Ground-state bootstrap of a loop of four Josephson junctions

Superconducting islands 1, 2 and 3 and the ground, 0, are joined by the junctions 1–0, 1–2, 2–3 (area 0.5, flux phase π/2) and 3–0. A junction of the default area, 1, has capacitance C and Josephson energy 15, in units of e²/2C. H = 4nᵀc⁻¹n + V, where c is the capacitance matrix in units of C, nⱼ = −i ∂/∂φⱼ counts Cooper pairs, with no cut-off, and
  V = −15 cos φ₁ − 15 cos φ₃ − 15 cos(φ₁ − φ₂) + 7.5 sin(φ₂ − φ₃).
Bound the ground energy E₀ on both sides.

Bounds, including derived ones, are rounded outwards (lower ones down, upper ones up). Gaps and growth factors come from the printed numbers.

Here c = [2, −1, 0; −1, 1.5, −0.5; 0, −0.5, 1.5], so the charging energy is 3.2n₁² + 4.8n₁n₂ + 1.6n₁n₃ + 4.8n₂² + 3.2n₂n₃ + 3.2n₃². For an angle θ, write i[H, θ] = 2κm with [θ, m] = i, and V′ = i[m, V]. The stationarity of m sin tθ is the recursion 2κt⟨m cos tθ m⟩ = ⟨V′ sin tθ⟩ − ½κt³⟨cos tθ⟩. For instance, at t = 1:
  θ = φ₁: κ = 3.2, m = n₁ + 0.75n₂ + 0.25n₃, V′ = 15 sin φ₁ + 3.75 sin φ₃ + 3.75 sin(φ₁ − φ₂) + 3.75 cos(φ₂ − φ₃)
    ⟨m cos θ m⟩ = (300 − 64⟨cos φ₁⟩ + 75⟨cos φ₂⟩ − 300⟨cos 2φ₁⟩ − 75⟨cos(φ₁ + φ₃)⟩ + 75⟨cos(φ₁ − φ₃)⟩ − 75⟨cos(2φ₁ − φ₂)⟩ + 75⟨sin(φ₁ + φ₂ − φ₃)⟩ + 75⟨sin(φ₁ − φ₂ + φ₃)⟩)/256
  θ = φ₁ − φ₂: κ = 3.2, m = 0.25n₁ − 0.75n₂ − 0.25n₃, V′ = 3.75 sin φ₁ − 3.75 sin φ₃ + 15 sin(φ₁ − φ₂) − 3.75 cos(φ₂ − φ₃)
    ⟨m cos θ m⟩ = (300 + 75⟨cos φ₂⟩ − 75⟨sin(φ₁ − φ₃)⟩ − 64⟨cos(φ₁ − φ₂)⟩ − 75⟨cos(2φ₁ − φ₂)⟩ + 75⟨cos(φ₁ − φ₂ + φ₃)⟩ − 75⟨cos(φ₁ − φ₂ − φ₃)⟩ − 300⟨cos(2φ₁ − 2φ₂)⟩ − 75⟨sin(φ₁ − 2φ₂ + φ₃)⟩)/256

For a real periodic F, H is the local energy ε = (H exp F)/exp F plus a positive form in the operators ∂ⱼ − ∂ⱼF. Take
  F = 1.3 cos φ₁ + 1.3 cos φ₃ + 1.3 cos(φ₁ − φ₂) − 0.6 sin(φ₂ − φ₃)
  ∂₁F = −1.3 sin φ₁ − 1.3 sin(φ₁ − φ₂)
  ∂₂F = 1.3 sin(φ₁ − φ₂) − 0.6 cos(φ₂ − φ₃)
  ∂₃F = −1.3 sin φ₃ + 0.6 cos(φ₂ − φ₃)
  ε = −8.976 − 10.84 cos φ₁ − 1.352 cos φ₂ + 1.248 sin φ₂ − 10.84 cos φ₃ + 2.704 cos 2φ₁ + 1.352 cos(φ₁ + φ₃) − 1.352 cos(φ₁ − φ₃) + 1.248 sin(φ₁ − φ₃) − 10.84 cos(φ₁ − φ₂) + 4.62 sin(φ₂ − φ₃) + 2.704 cos 2φ₃ + 1.352 cos(2φ₁ − φ₂) − 1.248 sin(φ₁ + φ₂ − φ₃) − 1.352 cos(φ₁ − φ₂ + φ₃) − 1.248 sin(φ₁ − φ₂ + φ₃) + 1.352 cos(φ₁ − φ₂ − φ₃) − 1.248 sin(φ₂ − 2φ₃) + 2.704 cos(2φ₁ − 2φ₂) + 1.248 sin(φ₁ − 2φ₂ + φ₃) − 0.864 cos(2φ₂ − 2φ₃)
A sum of squares proves ε ≥ −35.6, so E₀ ≥ −35.6.

At level L, an operator O combines products of up to L of V's exponentials, and of up to L − 1 with one nⱼ. Every state has ⟨O†O⟩ ≥ 0, and the ground state is stationary and has ⟨O†[H, O]⟩ ≥ 0 too. The least and greatest ⟨H⟩ that they allow bound E₀, by exactly checked semidefinite duals. The gap is from the lower bound to the best trial energy, relative to the zero-point energy, E₀ − min V ≈ 15.1.

L | operators | lower, from ⟨O†O⟩ alone | lower | upper | gap | seconds
1 | 12 | −35.0 | −34.76 | none | 0.063 | 0.07
2 | 62 | −33.845 | −33.8177 | −30.0 | 6.1×10⁻⁴ | 31

Trial states give E₀ ≤ −30.6 (a product state) and E₀ ≤ −33.8085 (all |nⱼ| ≤ 9). With constraints left out at level 2:

restriction | lower | distance from the best trial energy grows by
⟨O†[H, O]⟩ ≥ 0 only at level 1, stationarity kept | −33.843 | ×3.8
no product of two exponentials | −33.879 | ×7.7
no new operator uses φ₁ | −33.851 | ×4.6

The constraints bound other means too. The last two columns are uncertified.

mean of | certified at level 2, with ⟨H⟩ ≤ the trial energy | an optimum of ⟨O†O⟩ ≥ 0 at level 1 | product state
cos φ₁ | [0.8108, 0.8124] | 0.81 | 0.85
cos(φ₁ − φ₂) | [0.8108, 0.8124] | 0.81 | 0.67
sin(φ₂ − φ₃) | [−0.5913, −0.5891] | −0.60 | −0.53
cos φ₃ | [0.8108, 0.8124] | 0.81 | 0.82

With a flux phase of 0 on junction 2–3 instead, level 2 and a trial state put E₀ in [−36.7637, −36.7557], lower by at least 2.93. With a flux phase of π on junction 2–3 instead, level 2 and a trial state put E₀ in [−27.207, −27.173], higher by at least 6.60. The harmonic approximation min V + ½Σω, with min V ≈ −48.868 and ω ≈ 10.15, 10.70, 10.70, gives −33.093, which is provably too high.